Sturmian bounds for H₇⁶⁺ as a piece of the body-centred cubic lattice

Nuclei 1–7, each of charge 1, are fixed at (0,2,1), (1,1,0), (1,3,2), (2,0,1), (2,2,1), (3,1,2) and (3,3,2), in units of 2/√3. An electron in ℝ³, at distances r₁, …, r₇ from them, has H = −½Δ − 1/r₁ − … − 1/r₇ in atomic units. We enclose its ground energy E.

Bounds are rounded outwards (lower ones down, upper ones up), and the ratios Mv/v up for E's lower bound and down for its upper one. Gaps and percentages of −E come from the printed bounds.

The point group Cs makes the sites within {1,4} and {3,6} equivalent. The table gives the distances Rᵢⱼ, the potential of the other charges Zⱼ, and ⟨H⟩ (rounded up) in each nucleus's own 1s orbital. Distances, overlaps and matrices are shown rounded, but used unrounded.
site | to 1 | to 2 | to 3 | to 4 | to 5 | to 6 | to 7 | Σ Zⱼ/Rᵢⱼ | 1s energy
1 | 0 | 2 | 2 | 3.27 | 2.31 | 3.83 | 3.83 | 2.26 | −2.68
2 | 2 | 0 | 3.27 | 2 | 2 | 3.27 | 4 | 2.36 | −2.77
3 | 2 | 3.27 | 0 | 3.83 | 2 | 3.27 | 2.31 | 2.31 | −2.73
5 | 2.31 | 2 | 2 | 2.31 | 0 | 2 | 2 | 2.87 | −3.22
7 | 3.83 | 4 | 2.31 | 3.83 | 2 | 2.31 | 0 | 2.14 | −2.58
Site 5 gives E ≤ −3.22, and merging all 7 units of charge gives E ≥ −24.5.

In the inner product of −½Δ + k²/2, k/rᵢ = Σₙ Pᵢₙ/n, where Pᵢₙ projects on the n² Sturmians of shell n about site i (hydrogen orbitals, all with exponent k). So H ≥ −k²/2 exactly when K = Σ ZᵢPᵢₙ/n is at most k (Birman–Schwinger). Past shell N, replacing 1/n by 1/(N+1) raises K and gives a lower bound on E, while replacing it by 0 gives an upper bound. As Σₙ Pᵢₙ = 1, either leaves a finite matrix.

For N = 1, K ≤ 3.5 + ½Σ ZᵢPᵢ₁, and that sum's nonzero eigenvalues are those of Mᵢⱼ = S(Rᵢⱼ)Zⱼ, with the overlap S(R) = (1+kR)e^(−kR). For a positive v, the top one lies between the least and greatest (Mv)ᵢ/vᵢ (Collatz–Wielandt). At k = 4.1, S(2) = 0.0025, S(2.31) = 0.00081 and the rest are under 0.0005. With v = 1 the greatest ratio is 1.012. So K ≤ 3.5 + 1.012/2 ≤ 4.1, and E ≥ −8.405.
For the upper bound, K ≥ Σ ZᵢPᵢ₁. At k = 1.58, S(2) = 0.176, S(2.31) = 0.121, S(3.27) = 0.035, S(3.83) = 0.017 and S(4) = 0.013. Here are M, with its columns summed over equivalent sites, and a v:
M | 1,4 | 2 | 3,6 | 5 | 7 | v | Mv/v
1 | 1.035 | 0.176 | 0.193 | 0.121 | 0.017 | 5 | 1.587
2 | 0.353 | 1 | 0.071 | 0.176 | 0.013 | 5 | 1.681
3 | 0.193 | 0.035 | 1.035 | 0.176 | 0.121 | 5 | 1.607
5 | 0.242 | 0.176 | 0.353 | 1 | 0.176 | 7 | 1.651
7 | 0.033 | 0.013 | 0.242 | 0.176 | 1 | 4 | 1.669
So K reaches 1.587 ≥ 1.58, and E ≤ −1.2482.

More shells, with k tuned, give these bounds in interval arithmetic. Only functions invariant under Cs are needed, as the ground state is positive.
N | functions | tail 7/(N+1) | lower | upper | gap/(−E) | time
1 | 5 | 7/2 | −8.02 | −1.28 | 197% | 20 ms
2 | 22 | 7/3 | −4.64 | −1.98 | 78% | 20 ms
3 | 58 | 7/4 | −3.69 | −2.65 | 30% | 30 ms
4 | 120 | 7/5 | −3.50 | −3.13 | 11% | 50 ms
6 | 350 | 1 | −3.443 | −3.400 | 1.3% | 0.2 s
8 | 768 | 7/9 | −3.434 | −3.416 | 0.53% | 0.7 s
11 | 1870 | 7/12 | −3.4297 | −3.4228 | 0.20% | 6.6 s
From N = 6 to 11 the gap falls like N^−3.0. The upper bound passes site 5's −3.22 by N = 6. An uncertified Ritz calculation in 337 Gaussians gives −3.4272.

A cut only misprices the weight beyond it. Here, uncertified, are the N = 11 trial state's weights ⟨Pᵢₙ⟩ in percent, the Gaussians' ⟨1/rᵢ⟩ = −∂E/∂Zᵢ, and the same derivative of the N = 2 lower bound.
site | n=1 | 2 | 3 | 4 | 5 | 6 | n>6 | ⟨1/rᵢ⟩ | at N=2
1 | 4.2 | 12.5 | 26.5 | 31.4 | 17.6 | 4.6 | 3.2 | 0.495 | 1.14
2 | 6.9 | 17.1 | 29.7 | 28.4 | 12.8 | 2.9 | 2.2 | 0.556 | 1.24
3 | 5.5 | 15.0 | 29.2 | 30.5 | 14.1 | 3.0 | 2.7 | 0.529 | 1.15
5 | 39.3 | 36.6 | 17.5 | 4.9 | 0.7 | 0.3 | 0.7 | 1.01 | 1.58
7 | 2.9 | 10.3 | 25.3 | 32.4 | 19.2 | 5.9 | 4.0 | 0.465 | 1.07
So ⟨−½Δ⟩ ≈ −3.427 + 2×0.495 + 0.556 + 2×0.529 + 1.01 + 0.465 ≈ 0.65. Cutting only some sites from 8 shells to 2 drops the lower bound from −3.434 to −3.697 for {1,4} (7.7% of −E), −3.656 for {3,6} (6.5%), −3.570 for {7} (4.0%), −3.533 for {2} (2.9%) and −3.449 for {5} (0.44%).

Taking one nucleus away, with the others fixed, releases its repulsion less the rise in E:
removed | N | new E | repulsion lost | net energy released
1 | 7 | [−3.001, −2.978] | [2.2614, 2.2615] | [1.809, 1.840]
2 | 9 | [−2.959, −2.946] | [2.3623, 2.3624] | [1.878, 1.899]
3 | 7 | [−2.979, −2.955] | [2.3065, 2.3066] | [1.831, 1.863]
5 | 9 | [−2.656, −2.640] | [2.8660, 2.8661] | [2.076, 2.100]
7 | 9 | [−3.018, −3.006] | [2.1382, 2.1383] | [1.714, 1.734]
Losing nucleus 5 provably releases most among these.